Five electrons in a three-dimensional parabolic dot

N = 5 electrons have H = Σ½(pᵢ² + rᵢ²) + ΣV(rᵢⱼ) on ℝ³, in oscillator units, with V = 4/r for each of ten pair distances r. This is Hooke's atom with ω = 1/16 in atomic units. E is the ground-state energy.

Bounds are rounded outwards (lower ones down, upper ones up), and the constants in the tangent bound in the safe direction. Gaps come from the printed numbers.

Filling shells gives 2 × 1.5 + 3 × 2.5 = 10.5 for V = 0, of which 9 is internal. Keeping fractions x of the internal kinetic energy and y of the trap leaves 9√(xy).

Tangent: convexity in r² gives 1/r ≥ 3/(2 × 3) − r²/(2 × 3³). Over 10 pairs that uses 5 × 4/3³ ≤ 0.74075 of the trap, so E ≥ 1.5 + 9√0.25925 + 60/3, at least 26.08.

Pairs: give them 0.9 of the kinetic energy and 0.98 of the trap, as 1.8p²/5 + 0.98r²/10 + 4/r each. Its levels are certified to be at least 2.5309 if even and 2.6295 if odd, and the Young diagram [2²,1] allows the most even pairs, (10 − 2)/2 = 4. So E ≥ 1.5 + 9√(0.1 × 0.02) + 4 × 2.5309 + 6 × 2.6295 ≥ 27.80. Giving them everything, as Hall and Post do, yields 27.84, which is better.

Onsager: centre a countercharge 5 on the centre of mass, ρ = 0, filling a ball of radius 3. Its potential is at least 7.5(1 − ρ²/27)/3, and its self-energy is 15/3. Spreading each electron in a ball of radius 3/∛5 costs at most 0.9∛5/3. As field energy is positive, ΣV + 0.74074 × ½Σρᵢ² ≥ 4 × (7.500 − 2.565) up to rounding, so E ≥ 1.5 + 9√0.25926 + 19.740, at least 25.82.

From above, average the C(6, 3) determinants of least quanta at internal frequency Ω. By relative quanta q, with 1/r in units of √(Ω/2π):
q | pairs | ⟨1/r⟩ | product
0 | 31/10 | 2 | 6.200
1 | 63/10 | 4/3 | 8.400
2 | 3/5 | 7/6 | 0.700
The sum is 15.300, so the energy is 1.5 + 4.5(Ω + 1/Ω) + 24.415√Ω, and Ω = 0.44 gives E ≤ 29.91.

Relative to the shift 29.91 − 10.5, the gaps are 20% for the tangent, 11% for pairs and 21% for Onsager, so 27.84 ≤ E ≤ 29.91.

For other N:
N | free | tangent point | tangent bound | radius | Onsager | Ω | upper
2 | 3 | 2.3 | 4.98 | 2.35 | 4.69 | 0.5 | 5.64
4 | 8 | 2.85 | 17.74 | 2.85 | 17.30 | 0.48 | 20.27
6 | 13 | 3.15 | 35.61 | 3.15 | 35.72 | 0.41 | 40.98
10 | 25 | 3.6 | 85.37 | 3.6 | 88.83 | 0.35 | 99.22